Testing ten moments of two boson modes

The a are boson annihilation operators. Does any state have these means?
  (a) ⟨a₁†a₁⟩ = 0.54, ⟨a₂†a₂⟩ = 0.44, ⟨a₁†a₁³⟩ = 0, ⟨a₂†a₁²⟩ = −0.1, ⟨a₂†a₂²⟩ = −0.1, ⟨a₁†a₁a₂⟩ = 0.5, ⟨a₁†²a₁²⟩ = 0.1, ⟨a₂†²a₁²⟩ = −0.1, ⟨a₂†²a₂²⟩ = 0.74, ⟨a₁†a₁a₂²⟩ = 0
  (b) ⟨a₁†a₁⟩ = 1.04, ⟨a₂†a₂⟩ = 0.68, ⟨a₁†a₁³⟩ = 0, ⟨a₂†a₁²⟩ = −0.32, ⟨a₂†a₂²⟩ = −0.16, ⟨a₁†a₁a₂⟩ = −0.12, ⟨a₁†²a₁²⟩ = 0.64, ⟨a₂†²a₁²⟩ = 0.32, ⟨a₂†²a₂²⟩ = 0.16, ⟨a₁†a₁a₂²⟩ = 0
  (c) ⟨a₁†a₁⟩ = 0.2, ⟨a₂†a₂⟩ = 0.32, ⟨a₁†a₁³⟩ = 0, ⟨a₂†a₁²⟩ = 0.16, ⟨a₂†a₂²⟩ = 0.16, ⟨a₁†a₁a₂⟩ = 0, ⟨a₁†²a₁²⟩ = 0.16, ⟨a₂†²a₁²⟩ = 0.16, ⟨a₂†²a₂²⟩ = 0.16, ⟨a₁†a₁a₂²⟩ = 0
  (d) ⟨a₁†a₁⟩ = 0.9, ⟨a₂†a₂⟩ = 0.5, ⟨a₁†a₁³⟩ = 0.1, ⟨a₂†a₁²⟩ = 0.2, ⟨a₂†a₂²⟩ = 0, ⟨a₁†a₁a₂⟩ = −0.2, ⟨a₁†²a₁²⟩ = 0.4, ⟨a₂†²a₁²⟩ = 0.4, ⟨a₂†²a₂²⟩ = 0.4, ⟨a₁†a₁a₂²⟩ = 0

(a) For A = x₁·a₂ + x₂·a₁†a₁ + x₃·a₁² + x₄·a₂² with real x, every state has ⟨A†A⟩ = xᵀMx ≥ 0. Here Mᵢⱼ is the real part of ⟨Oᵢ†Oⱼ⟩, for the operators O in A. The given means are real, so the adjoint of each operator has the same mean:
  M₁₁ = ⟨a₂†a₂⟩; M₁₂ = ⟨a₁†a₁a₂⟩; M₁₃ = ⟨a₂†a₁²⟩; M₁₄ = ⟨a₂†a₂²⟩
  M₂₂ = ⟨a₁†a₁⟩ + ⟨a₁†²a₁²⟩; M₂₃ = ⟨a₁†a₁³⟩; M₂₄ = ⟨a₁†a₁a₂²⟩
  M₃₃ = ⟨a₁†²a₁²⟩; M₃₄ = ⟨a₂†²a₁²⟩
  M₄₄ = ⟨a₂†²a₂²⟩
With the given numbers, M = [[0.44, 0.5, −0.1, −0.1], [0.5, 0.64, 0, 0], [−0.1, 0, 0.1, −0.1], [−0.1, 0, −0.1, 0.74]]. No principal 2 × 2 minor is negative. Completing squares,
  50xᵀMx = (1/32)(25x₁ + 32x₂)² + 5(−x₁ + x₃ − x₄)² + (1/8)(−5x₁ + 16x₄)² − (181/32)x₁².

The squared forms are independent, so a negative coefficient makes xᵀMx negative for some x, and no state has these means. For example, A = a₂ + a₁² − a₁†a₁ demands ⟨a₁†a₁⟩ + ⟨a₂†a₂⟩ + 2⟨a₂†a₁²⟩ − 2⟨a₁†a₁a₂⟩ − 2⟨a₁†a₁³⟩ + 2⟨a₁†²a₁²⟩ ≥ 0, but 0.54 + 0.44 + 2·(−0.1) − 2·0.5 + 2·0.1 = −0.02.

(b) With the given numbers, M = [[0.68, −0.12, −0.32, −0.16], [−0.12, 1.68, 0, 0], [−0.32, 0, 0.64, 0.32], [−0.16, 0, 0.32, 0.16]]. Completing squares,
  25xᵀMx = (3/14)(−x₁ + 14x₂)² + 4(−x₁ + 2x₃ + x₄)² + (179/14)x₁².

No square has a negative coefficient, which proves nothing by itself. But the means are those of (1 − a₁† + 2a₂† + 3a₁†a₂† − 2a₁†² − a₂†²)|0⟩, of squared norm 25.

(c) With the given numbers, M = [[0.32, 0, 0.16, 0.16], [0, 0.36, 0, 0], [0.16, 0, 0.16, 0.16], [0.16, 0, 0.16, 0.16]]. Completing squares,
  25xᵀMx = 9x₂² + 4(x₁ + x₃ + x₄)² + 4x₁².

The means pass, and are those of (4 + a₁† + 2a₂† + a₁†² + a₂†²)|0⟩, of squared norm 25.

(d) With the given numbers, M = [[0.5, −0.2, 0.2, 0], [−0.2, 1.3, 0.1, 0], [0.2, 0.1, 0.4, 0.4], [0, 0, 0.4, 0.4]]. Completing squares,
  10xᵀMx = 4(x₃ + x₄)² + (1/5)(5x₁ − 2x₂ + 2x₃)² + (1/305)(61x₂ + 9x₃)² − (65/61)x₃².

No state has these means: A = a₂ − 2a₁² + 2a₂² demands ⟨a₂†a₂⟩ − 4⟨a₂†a₁²⟩ + 4⟨a₂†a₂²⟩ − 8⟨a₂†²a₁²⟩ + 4⟨a₁†²a₁²⟩ + 4⟨a₂†²a₂²⟩ ≥ 0, but 0.5 − 4·0.2 − 8·0.4 + 4·0.4 + 4·0.4 = −0.3.